Limits on short-range order in an alloy on the close-packed bilayer

The infinite close-packed bilayer consists of the integer points (x, y, z) with z = 0 or 1 and x − y ≡ z mod 3, with metric R² = x² + xy + y² + 2z². A fraction θ of the sites hold solute atoms (n = 1), and the rest host atoms (n = 0). Each symmetry class of pairs has a mean P = ⟨nᵢnⱼ⟩ and a Warren–Cowley parameter α = (P − θ²)/(θ − θ²).

class | R² | example | pairs per site
1 | 3 | (0,0,0) to (1,1,0), Δz = 0 | 3
1′ | 3 | (0,0,0) to (1,0,1), Δz = ±1 | 3/2
2 | 6 | (0,0,0) to (0,2,1) | 3/2
3′ | 9 | (0,0,0) to (2,1,1), Δz = ±1 | 3

Bound α₃′ from both sides, over all arrangements with (θ, α₁, α₁′, α₂) = (1/6, −0.05, −0.15, 0), (1/2, 0.35, −0.4, −0.05), (1/2, −0.3, −0.3, 0.3), (1/3, −0.3, −0.2, 0) or (1/2, 0.5, −0.25, −0.15).

An inequality that holds in every state of a small cluster can be averaged over all the cluster's symmetry images. That makes it a linear constraint on the moments (θ, P₁, P₁′, P₂, P₃′) in any configuration, periodic or not. Below, a, b, c, … are the values on a cluster's sites, in order, and brackets give the classes of their pairs. Coexisting domains of periodic structures attain any weighted mean of their moments.

For (1/6, −0.05, −0.15, 0), P = (1 + 5α)/36.
Trivially P₁ ≥ 0, so α₁ ≥ −1/5. Let I be solute atoms only where 3x + z ≡ 1 mod 9 (6-site cell), with moments (1/6, 0, 0, 0, 0). Pure I attains it.
On the pair a (0,0,0), b (1,1,0) [in class 1], L₁ = ⟨a(1−b)⟩ = θ − P₁ ≥ 0.
P₁ = θ − L₁ ≤ 1/6, so α₁ ≤ 1. Let II be the pure host, with moments (0, 0, 0, 0, 0). Let III be the pure solute, with moments (1, 1, 1, 1, 1). The mixture (5/6) II + (1/6) III attains it.

Now fix α₁ = −0.05, so that P₁ = 1/48.
Trivially P₁′ ≥ 0, so α₁′ ≥ −1/5. Let IV be solute atoms only where y + 2z ≡ 0 mod 4 (8-site cell), with moments (1/4, 0, 0, 1/6, 1/12). Let V be solute atoms only at (2,−1,0), (0,0,0), (3,0,0), (4,1,0), (2,2,0), (1,4,0), (7,0,1), (−4,1,1), (8,1,1), (0,2,1), (1,6,1), (0,8,1), with periods (3,3,0), (−6,9,0) (30-site cell), with moments (2/5, 2/9, 0, 7/45, 7/45). The mixture (187/480) II + (31/60) IV + (3/32) V attains it.
On the regular tetrahedron a (2,−1,0), b (0,0,0), c (1,1,0), d (1,0,1) [ab, ac, bc in class 1; ad, bd, cd in 1′], the integer N = a+b+c−d has ⟨N⟩ = 2θ and ⟨N²⟩ = 4θ + 6P₁ − 6P₁′, so N(N−1) ≥ 0 gives L₂ = θ + 3P₁ − 3P₁′ ≥ 0.
P₁′ = (θ + 3P₁ − L₂)/3 ≤ 11/144, so α₁′ ≤ 7/20. Let VI be solute atoms only where y ≡ 0 mod 3 (6-site cell), with moments (1/3, 0, 1/9, 1/9, 1/9). Let VII be solute atoms only where x + y + z ≡ 0 mod 2 (4-site cell), with moments (1/2, 1/6, 1/3, 0, 1/3). The mixture (9/16) II + (5/16) VI + (1/8) VII attains it.

Now fix α₁′ = −0.15, so that P₁ = 1/48 and P₁′ = 1/144.
Trivially P₂ ≥ 0, so α₂ ≥ −1/5. Let VIII be solute atoms only where 4x − y ≡ 0, 1, 4, 16 mod 21 (14-site cell), with moments (2/7, 1/14, 1/7, 0, 0). Let IX be solute atoms only where z ≡ 1 mod 2 (2-site cell), with moments (1/2, 1/2, 0, 0, 0). The mixture (5/48) II + (13/16) I + (7/144) VIII + (5/144) IX attains it.
On (0,0,0), (1,1,0), (0,2,1) [ab in 1; bc in 1′; ac in 2], (b+c−a)(b+c−a−1) ≥ 0 gives L₃ = θ − P₁ + P₁′ − P₂ ≥ 0.
P₂ = θ − P₁ + P₁′ − L₃ ≤ 11/72, so α₂ ≤ 9/10. Let X be solute atoms only at (0,0,0), (0,2,1), with periods (2,2,0), (−2,4,0) (8-site cell), with moments (1/4, 0, 0, 1/4, 0). Let XI be solute atoms only where x + y ≡ 0 mod 2 (4-site cell), with moments (1/2, 1/6, 1/6, 1/2, 1/6). The mixture (29/72) II + (19/36) X + (1/24) XI + (1/36) IX attains it.

Now fix α₂ = 0, so that P₁ = 1/48, P₁′ = 1/144 and P₂ = 1/36.
Trivially P₃′ ≥ 0, so α₃′ ≥ −1/5. Let XII be solute atoms only at (2,−1,0), (0,0,0), (4,1,0), (0,−1,1), (1,0,1), (5,1,1), with periods (3,3,0), (−3,6,0) (18-site cell), with moments (1/3, 1/9, 2/9, 1/9, 0). The mixture (43/288) II + (11/16) I + (7/72) X + (1/32) XII + (5/144) IX attains it.
On (0,0,0), (−1,2,0), (2,1,1) [ab in 1; ac, bc in 3′], (a+b−c)(a+b−c−1) ≥ 0 gives L₄ = θ + P₁ − 2P₃′ ≥ 0.
P₃′ = (θ + P₁ − L₄)/2 ≤ 3/32, so α₃′ ≤ 19/40. Let XIII be solute atoms only where 4x − y ≡ 0, 7 mod 18 (12-site cell), with moments (1/6, 0, 0, 0, 1/12). Let XIV be solute atoms only where x − y ≡ 0, 4 mod 9 (6-site cell), with moments (1/3, 1/9, 0, 1/9, 2/9). Let XV be solute atoms only where y + 2z ≡ 0, 1 mod 4 (8-site cell), with moments (1/2, 1/6, 1/6, 1/3, 1/3). The mixture (5/24) II + (5/8) XIII + (1/8) XIV + (1/24) XV attains it. These bounds on α₃′ span 56% of a lone pair's range, −1/5 to 1.

For (1/2, 0.35, −0.4, −0.05), P = (1 + α)/4, so P₁ = 27/80, P₁′ = 3/20 and P₂ = 19/80.
On the sites of L₄, (a+b+c−1)(a+b+c−2) ≥ 0 gives L₅ = 1 − 3θ + P₁ + 2P₃′ ≥ 0.
P₃′ = (3θ + L₅ − 1 − P₁)/2 ≥ 13/160, so α₃′ ≥ −27/40. Let XVI be solute atoms only at (2,−1,0), (0,0,0), (3,0,0), (4,1,0), (−1,2,0), (1,4,0), (0,−1,1), (1,0,1), (5,1,1), with periods (3,3,0), (−3,6,0) (18-site cell), with moments (1/2, 5/18, 2/9, 1/3, 1/9). Let XVII be solute atoms only where x − y ≡ 0, 1, 7 mod 9 (6-site cell), with moments (1/2, 5/18, 1/3, 2/9, 1/9). The mixture (9/80) XI + (81/160) XVI + (9/160) XVII + (13/40) IX attains it.
On (0,0,0), (1,1,0), (0,−1,1) [ab in 1; ac in 1′; bc in 3′], (a−b+c)(a−b+c−1) ≥ 0 gives L₆ = θ − P₁ + P₁′ − P₃′ ≥ 0.
P₃′ = θ − P₁ + P₁′ − L₆ ≤ 5/16, so α₃′ ≤ 1/4. Let XVIII be solute atoms only where x − y + z ≡ 0, 1 mod 4 (8-site cell), with moments (1/2, 1/3, 1/12, 1/4, 1/4). Let XIX be host atoms only where x − y ≡ 0, 4 mod 9 (6-site cell), with moments (2/3, 4/9, 1/3, 4/9, 5/9). The mixture (69/160) XIV + (3/40) XVIII + (3/16) IX + (39/160) XIX + (1/16) III attains it. These bounds on α₃′ span 46% of a lone pair's range, −1 to 1.

For (1/2, −0.3, −0.3, 0.3), P = (1 + α)/4, so P₁ = 7/40, P₁′ = 7/40 and P₂ = 13/40.
On a (0,0,0), b (1,1,0), c (1,0,1), d (2,1,1), e (0,2,1) [ab, cd, ce, de in 1; ac, bc, bd, be in 1′; ae in 2; ad in 3′], N = a+b+c+d+e has ⟨N⟩ = 5θ and ⟨N²⟩ = 5θ + 8P₁ + 8P₁′ + 2P₂ + 2P₃′, so (N−2)(N−3) ≥ 0 gives L₇ = 3 − 10θ + 4P₁ + 4P₁′ + P₂ + P₃′ ≥ 0.
P₃′ = 10θ + L₇ − 3 − 4P₁ − 4P₁′ − P₂ ≥ 11/40, so α₃′ ≥ 1/10. Let XX be solute atoms only where 3x + z ≡ 0, 1, 6 mod 9 (6-site cell), with moments (1/2, 1/6, 2/9, 2/9, 2/9). The mixture (3/5) XV + (3/20) XI + (9/40) XX + (1/40) IX attains it.
P₃′ = (θ + P₁ − L₄)/2 ≤ 27/80, so α₃′ ≤ 7/20. The mixture (3/80) XIV + (37/40) XV + (1/40) VII + (1/80) III attains it. These bounds on α₃′ span 13% of a lone pair's range, −1 to 1. They rule out α₃′ = 0.

For (1/3, −0.3, −0.2, 0), P = (1 + 2α)/9, so P₁ = 2/45, P₁′ = 1/15 and P₂ = 1/9.
On the octahedron a (2,−1,0), b (0,0,0), c (1,1,0), d (1,0,1), e (2,1,1), f (0,2,1), add these lines, whose means follow the arrows:
  −2(a + b + e + f) − 3(c + d) → −14θ
  2(ac + bc + de + df) + ab + ef → 10P₁
  3cd + 2(ad + bd + ce + cf) → 11P₁′
  ae + bf → 2P₂
  af + be → 2P₃′
Over 2⁶ states the least sum is −3, so L₈ = 3 − 14θ + 10P₁ + 11P₁′ + 2P₂ + 2P₃′ ≥ 0.
P₃′ = (14θ + L₈ − 3 − 10P₁ − 11P₁′ − 2P₂)/2 ≥ 2/15, so α₃′ ≥ 1/10. Let XXI be solute atoms only where 3x + y − z ≡ 0, 1 mod 6 (12-site cell), with moments (1/3, 1/9, 0, 1/9, 1/6). The mixture (3/5) VI + (2/5) XXI attains it.
On a (2,−1,0), b (0,0,0), c (3,0,0), d (1,1,0), e (−1,2,0), f (2,2,0), g (0,3,0), k (1,0,1), l (−1,1,1), m (2,1,1), o (0,2,1), add:
  −l − 2(b + e + k + o) − 4(c + f) − 5d → −22θ
  4(cd + df) + 3(ac + be + cf + fg + kl + lo) + 2(ad + dg + ko) + ab + bd + de + eg → 36P₁
  3(bl + el) + 2(bk + cm + dm + eo + fm) + dk + do → 18P₁′
  am + bo + ck + ek + fo + gm → 6P₂
  −2(al + ao + bm + em + gk + gl) → −12P₃′
  af + bc + cg + ef − (ae + bg) − 2lm → 0, in a further class 3, with R² = 9
Over 2¹¹ states the least sum is −6, so L₉ = 3 − 11θ + 18P₁ + 9P₁′ + 3P₂ − 6P₃′ ≥ 0.
P₃′ = (3 − 11θ + 18P₁ + 9P₁′ + 3P₂ − L₉)/6 ≤ 8/45, so α₃′ ≤ 3/10. Let XXII be solute atoms only where 4x − y ≡ 0, 3, 7, 10 mod 18 (12-site cell), with moments (1/3, 1/18, 1/18, 1/9, 7/36). The mixture (1/5) VI + (4/5) XXII attains it. These bounds on α₃′ span 13% of a lone pair's range, −1/2 to 1. They rule out α₃′ = 0.

For (1/2, 0.5, −0.25, −0.15), P = (1 + α)/4, so P₁ = 3/8, P₁′ = 3/16 and P₂ = 17/80.
On a cluster of 18 sites, optimized weights (not listed), checked on all 2¹⁸ states, give L₁₀ = 13 + 4θ − 30P₁ − 26P₁′ − 30P₂ + 82P₃′ ≥ 0.
P₃′ = (30P₁ + 26P₁′ + 30P₂ + L₁₀ − 13 − 4θ)/82 ≥ 15/164, so α₃′ ≥ −26/41. Let XXIII be solute atoms only where x − y + 2z ≡ 0, 1 mod 4 (8-site cell), with moments (1/2, 1/3, 1/3, 1/3, 1/6). The mixture (21/80) XVI + (3/80) XVII + (7/20) XXIII + (7/20) IX only reaches −19/30.
P₃′ = θ − P₁ + P₁′ − L₆ ≤ 5/16, so α₃′ ≤ 1/4. Let XXIV be solute atoms only where x − y ≡ 0, 1 mod 4 (8-site cell), with moments (1/2, 1/3, 1/6, 1/6, 1/3). The mixture (3/80) II + (9/40) XIV + (9/20) XXIV + (7/40) IX + (9/80) III attains it. These bounds on α₃′ span 44% of a lone pair's range, −1 to 1.

The searches whose results were kept took 2 s.